Borromean windows of AABC and its parts, in hollow wells

Particles move in the three-dimensional continuum at zero total momentum, with H = Σkᵢpᵢ² + gΣxᵢⱼ v(rᵢⱼ), p = −i∇ and v(r) = −r exp(−r). Here k = ħ²/2m is 1 for A, 1/3 for B and 1/4 for C, and x is 1.2 for AA, 1 for AB, 0.66 for AC and 0.22 for BC. Like particles are bosons. For AAB, AAC, ABC and AABC, numbered as written, bound the critical g above which H has negative spectrum. Which can be bound while none of their parts is?

Bounds are rounded outwards (lower ones down, upper ones up), which can only narrow a proved window. The table's ratios come from the printed bounds, and are also rounded outwards.

Counting nodes at zero energy shows that p² + gv first binds at g₀ ∈ [0.67668, 0.67669]. So a pair binds at g₀(kᵢ + kⱼ)/x, which is in [1.1278, 1.1279] for AA, [0.9022, 0.9023] for AB, [1.2815, 1.2817] for AC and [1.7942, 1.7943] for BC.
If the kinetic energy T is at least Σaᵢⱼpᵢⱼ², with each pᵢⱼ conjugate to rᵢⱼ, then H ≥ 0 for g ≤ g₀ min(a/x). The naive shares (kᵢ + kⱼ)/(number of bodies − 1) drop each pair's overall motion, and Hall and Post's (kᵢ + kⱼ)(mᵢ + mⱼ)/Σm do not. Better still, take a simplex with squared edges Dᵢⱼ, put (Dⱼₗ − Dᵢₗ)/2Dᵢⱼ of each spectator's pₗ into pᵢⱼ, match T whenever pᵢ = −pⱼ and the rest vanish, and tune D until a is nearly proportional to x. Shares and their equations are exact rationals, used unrounded, and decimals of a/x are rounded down. In the other direction, a trial state has negative energy above g = ⟨T⟩/⟨−Σxv⟩.

AAB. For AA and AB, the naive a/x = (5/6, 2/3) gives 0.4511, and Hall and Post's (2/3, 16/15) gives 0.4511. Edges D₁₂ = 31 and D₁₃ = 23 give p₁₂ = (p₁ − p₂)/2 and p₁₃ = (p₁ − p₃)/2 − (4/23)p₂. Matching needs
a₁₂ + 0.9083 a₁₃ ≈ 2
(1/4) a₁₂ + 1.1063 a₁₃ ≈ 1.333
so T ≈ 1.139 p₁₂² + 0.9478 (p₁₃² + p₂₃²). Now a/x ≥ (0.9492, 0.9477), and nothing binds up to 0.6412. A Gaussian with ⟨r²⟩ ≈ (39.3, 29.9) has ⟨T⟩ ≤ 0.2081 and ⟨Σxv⟩ ≤ −0.2195, so its energy is negative from g = 0.9481.

AAC. For AA and AC, the naive a/x = (5/6, 0.9469) gives 0.5639, and Hall and Post's (5/9, 1.578) gives only 0.3759. Edges D₁₂ = 22 and D₁₃ = 18 give p₁₂ = (p₁ − p₂)/2 and p₁₃ = (p₁ − p₃)/2 − (1/9)p₂. Matching needs
a₁₂ + (121/162) a₁₃ = 2
(1/4) a₁₂ + (373/324) a₁₃ = 5/4
so T = (887/625) p₁₂² + (486/625) (p₁₃² + p₂₃²). Now a/x ≥ (1.182, 1.178), and nothing binds up to 0.7971. A Gaussian with ⟨r²⟩ ≈ (35.9, 30.1) has ⟨T⟩ ≤ 0.2052 and ⟨Σxv⟩ ≤ −0.1741, so its energy is negative from g = 1.1787.

ABC. For AB, AC and BC, the naive a/x = (2/3, 0.9469, 1.325) gives 0.4511, and Hall and Post's (2/3, 1.183, 2.320) gives 0.4511. Edges D₁₂ = 46, D₁₃ = 56 and D₂₃ = 45 give p₁₂ = (p₁ − p₂)/2 − (11/92)p₃, p₁₃ = (p₁ − p₃)/2 − (1/112)p₂ and p₂₃ = (p₂ − p₃)/2 + (1/9)p₁. Matching needs
a₁₂ + 0.2590 a₁₃ + 0.1512 a₂₃ ≈ 1.333
0.3839 a₁₂ + a₁₃ + 0.3735 a₂₃ ≈ 1.25
0.1447 a₁₂ + 0.2412 a₁₃ + a₂₃ ≈ 0.5833
so T ≈ 1.106 p₁₂² + 0.7334 p₁₃² + 0.2464 p₂₃². Now a/x ≥ (1.106, 1.111, 1.119), and nothing binds up to 0.7484. A Gaussian with ⟨r²⟩ ≈ (30.9, 36.7, 29.9) has ⟨T⟩ ≤ 0.1440 and ⟨Σxv⟩ ≤ −0.1299, so its energy is negative from g = 1.1086.

AABC. For AA, AB, AC and BC, the naive a/x = (5/9, 4/9, 0.6313, 0.8838) gives 0.3007, and Hall and Post's (10/27, 16/27, 1.052, 2.062) gives only 0.2506. Edges D₁₂ = 89, D₁₃ = 68, D₁₄ = 77 and D₃₄ = 58 give p₁₂ = (p₁ − p₂)/2, p₁₃ = (p₁ − p₃)/2 − (21/136)p₂ − (19/136)p₄, p₁₄ = (p₁ − p₄)/2 − (6/77)p₂ − (5/77)p₃ and p₃₄ = (p₃ − p₄)/2 + (9/116)(p₁ + p₂). Matching needs
a₁₂ + 0.8565 a₁₃ + 0.6680 a₁₄ ≈ 2
(1/4) a₁₂ + 1.1194 a₁₃ + 0.3193 a₁₄ + 0.1784 a₃₄ ≈ 1.333
(1/4) a₁₂ + 0.4094 a₁₃ + 1.1781 a₁₄ + 0.3336 a₃₄ ≈ 1.25
0.2596 a₁₃ + 0.3786 a₁₄ + a₃₄ ≈ 0.5833
so T ≈ 0.9637 p₁₂² + 0.7967 (p₁₃² + p₂₃²) + 0.5298 (p₁₄² + p₂₄²) + 0.1759 p₃₄². Now a/x ≥ (0.8031, 0.7966, 0.8027, 0.7997), and nothing binds up to 0.5390. A Gaussian with ⟨r²⟩ ≈ (38.7, 30.1, 33.9, 26.0) has ⟨T⟩ ≤ 0.2607 and ⟨Σxv⟩ ≤ −0.3263, so its energy is negative from g = 0.7990.

Sums of correlated Gaussians (their number and time in brackets) give upper bounds. The last column is the critical g relative to the g at which one of the cluster's pairs first binds, so it is at most 1.
cluster | critical g ≥ | ≤, small basis | ≤, large basis | ratio
AAB | 0.6412 | 0.7687 (8, 0.2 s) | 0.7649 (32, 1.4 s) | [0.710, 0.848]
AAC | 0.7971 | 0.9593 (8, 0.1 s) | 0.9539 (32, 1.5 s) | [0.706, 0.846]
ABC | 0.7484 | 0.8947 (8, 0.1 s) | 0.8829 (32, 0.8 s) | [0.829, 0.979]
AABC | 0.5390 | 0.6885 (10, 0.3 s) | 0.6835 (48, 5.8 s) | [0.597, 0.758]
AAB is bound with no bound part for 0.7649 < g ≤ 0.9022. AAC is bound with no bound part for 0.9539 < g ≤ 1.1278. ABC is bound with no bound part for 0.8829 < g ≤ 0.9022. AABC has negative spectrum before any pair does, but AAB is only excluded up to 0.6412, so which of them binds first is undecided.